Weighted clusters for the transverse-field Ising ferromagnet on the tetragonal lattice, J = (−1, −0.4), h = 3.5

Spins 1/2 with Pauli matrices X, Y, Z sit on the infinite tetragonal lattice (square layers in a simple stack). Its 3D cell has one site (A), and A(1,0,0) is A shifted by (1,0,0) cells. Each cell's three bonds form two symmetry classes:
class 1, J₁ = −1: A–A(1,0,0), A–A(0,1,0) (in a layer, making sheets)
class 2, J₂ = −0.4: A–A(0,0,1) (between layers, making chains)
H = Σ J ZᵢZⱼ − h Σ Xᵢ counts each bond once, with h = 3.5. Bound the ground-state energy per site, e.

Bounds are rounded outwards (lower ones down, upper ones up). Unless stated otherwise, gaps and percentages come from the printed numbers.

Let z₁, z₂ be the means of ⟨ZZ⟩ over each class and x that of ⟨X⟩ over the sites. Then e = −2z₁ − 0.4 z₂ − 3.5 x. A site's X term anticommutes with its half of its bonds, of norm 2.4. Their squares add, so e ≥ −√(3.5² + 2.4²) ≥ −4.2439.

Any state bounds e from above. These repeat a unit along the given cell vectors, perhaps with commuting or disjoint gates on top, so that interval arithmetic can evaluate them on the infinite lattice.
optimized unit | repeated by | e ≤
one unentangled spin | (1,0,0) (0,1,0) (0,0,1) | −3.6760
one spin with 3 commuting gates exp(−iθSᶻSᶻ), one a bond, in local axes | (1,0,0) (0,1,0) (0,0,1) | −3.7164
one 15-site cluster | (2,0,−1) (1,0,2) (0,3,0) | −3.7037
one 15-site cluster joined by three 4-site and one 3-site gate | (2,0,−1) (1,0,2) (0,3,0) | −3.7163

For Anderson's cluster bound, spread one cell's total couplings, −2 for z₁, −0.4 for z₂ and −3.5 for x, over the matching terms in a cluster, to make an operator W. Averaged over its symmetry copies, ⟨W⟩ = e in the ground state, so e ≥ λ for its lowest eigenvalue λ. The weights can be tuned, and other terms added with weights that cancel over equivalent places, since neither changes that average. These are six of 43 clusters tried with tuned weights, each the best trade-off of bound and simplicity in its size range, except III, picked as a weaker contrast:
I, A with four of its six neighbours: A, A(0,0,1), A(0,0,−1), A(0,1,0), A(0,−1,0)
II, A with its six neighbours: A, A(0,0,1), A(0,0,−1), A(1,0,0), A(−1,0,0), A(0,1,0), A(0,−1,0)
III, a class-1 square with four of its 16 neighbours: A, A(1,0,0), A(1,1,0), A(0,1,0), A(0,0,1), A(0,0,−1), A(1,1,1), A(1,1,−1)
IV, A with its six neighbours and two further sites: A, A(−1,0,0), A(0,0,1), A(0,0,−1), A(1,0,0), A(0,1,0), A(0,−1,0), A(−1,1,0), A(−1,−1,0)
V, A with its six neighbours and four further sites: A, A(0,0,1), A(0,0,−1), A(1,0,0), A(−1,0,0), A(0,1,0), A(0,−1,0), A(1,1,0), A(1,−1,0), A(−1,1,0), A(−1,−1,0)
VI, A with its six neighbours and six further sites: A, A(0,0,1), A(0,0,−1), A(0,0,2), A(0,0,−2), A(1,0,0), A(−1,0,0), A(0,1,0), A(0,−1,0), A(1,1,0), A(1,−1,0), A(−1,1,0), A(−1,−1,0)

The table has certified lower bounds on e, with the number of free weights in brackets. The gap is from a row's best bound to the best trial state's energy, relative to that energy's magnitude, 3.7164.
cluster | sites | bonds by class | equal weights | tuned weights | added pair terms | added three-site terms | gap | seconds
I | 5 | 2+2 | −4.2260 | −3.9237 (2) | none free | none free | 5.6% | 0.1
II | 7 | 4+2 | −4.0967 | −3.8180 (2) | none free | none free | 2.7% | 0.8
III | 8 | 4+4 | −4.2440 | −3.8696 (2) | −3.8658 (8) | −3.8658 (25) | 4.0% | 1
IV | 9 | 8+2 | −3.9593 | −3.7972 (9) | −3.7872 (38) | −3.7871 (188) | 1.9% | 42
V | 11 | 12+2 | −3.8996 | −3.7823 (4) | −3.7752 (12) | −3.7750 (48) | 1.6% | 7
VI | 13 | 12+4 | −3.9579 | −3.7784 (6) | −3.7651 (19) | not run | 1.3% | 9
On VI, tuned weights close 74% of the gap from −3.9579 and added pair terms 5.5%. The 7 sites of II beat the 8 of III by 0.0478.

Number the sites of V from 1 to 11. Each row's terms share its weight evenly.
for | terms | equal weight | mean in a ground state of that W | tuned weight
z₁ | 1–4, 1–5, 1–6, 1–7 | −2/3 | 0.479 | −1.52
z₁ | 4–8, 4–9, 5–10, 5–11, 6–8, 6–10, 7–9, 7–11 | −4/3 | 0.385 | −0.48
z₂ | 1–2, 1–3 | −0.4 | 0.392 | −0.4
x | 1 | −7/22 | 0.639 | −1.68
x | 2, 3 | −7/11 | 0.912 | −0.21
x | 4, 5, 6, 7 | −14/11 | 0.801 | −1.36
x | 8, 9, 10, 11 | −14/11 | 0.870 | −0.25
Equal weights let x be 0.639 on site 1 but 0.912 on the equivalent site 2. Tuning gives these two terms the weights −1.7 and −0.11, and both means become 0.834 in a mixture of the tuned W's lowest states. With these rounded weights, interval Cholesky factorization proves W ≥ −3.7823, so e ≥ −3.7823.

That optimum still tells apart operators that the lattice makes equivalent. Added terms equalize the sets (a) and (b) in turn, each the best of up to four tried, using two of the eight further free weights.
set | added terms | mean just before its turn | weight
(a) | Z₁Z₈, Z₁Z₉, Z₁Z₁₀, Z₁Z₁₁ | 0.284 | −0.22
(a) | Z₅Z₆, Z₅Z₇, Z₄Z₆, Z₄Z₇ | 0.327 | 0.22
(b) | Y₁Y₄, Y₁Y₆, Y₁Y₅, Y₁Y₇ | −0.124 | −0.19
(b) | Y₄Y₈, Y₅Y₁₀, Y₆Y₈, Y₇Y₉, Y₄Y₉, Y₆Y₁₀, Y₅Y₁₁, Y₇Y₁₁ | −0.113 | 0.19
The seven earlier weights are now −1.97, −0.03, −0.4, −2.22, −0.22, −0.97, −0.09. With this rounding, W ≥ −3.7764, so e ≥ −3.7764, a gain of 0.0059. With unrounded weights, the two steps bring 80% and 20% of the gain. The table's −3.7752 comes from a separate certificate, with all twelve free weights tuned to seven decimals.

The best lower bound is the table's entry for VI with added pair terms, whose certificate isn't printed. So −3.7651 ≤ e ≤ −3.7164, which is 0.0404 to 0.0891 below the unentangled state's −3.6760. Quantum Monte Carlo on 1000 sites at temperature 1/10 gives an uncertified −3.7216 ± 0.0010, 89% of the way from the lower bound to the upper.
uncertified mean | optimum of cluster VI | best trial state | difference × coefficient in e
z₁ | 0.3588 | 0.4209 | −0.1242
z₂ | 0.3240 | 0.3919 | −0.0272
x | 0.8337 | 0.7765 | 0.2002
The last column adds up to 0.0488, which differs from cluster VI's gap of 0.0487 owing to rounding.

Retuning cluster V, without added terms, at other values of h gives these bounds, beside its uncertified means:
h | e ≥ | z₁ | z₂ | x
0.5 | −2.4261 | 0.99 | 0.99 | 0.10
1.5 | −2.6367 | 0.90 | 0.90 | 0.32
2.5 | −3.0731 | 0.69 | 0.69 | 0.57
4.5 | −4.6779 | 0.20 | 0.16 | 0.94
5.5 | −5.6312 | 0.14 | 0.10 | 0.97
7.5 | −7.5871 | 0.09 | 0.05 | 0.99
Used as a trial state at another h, the original ground state has energy e + (−x)(h − 3.5), which can't be below that row's bound. Since e ≤ −3.7164, h = 5.5 gives x ≤ (−5.6312 + 3.7164)/(−2) ≤ 0.958 and h = 2.5 gives x ≥ (−3.0731 + 3.7164)/1 ≥ 0.643.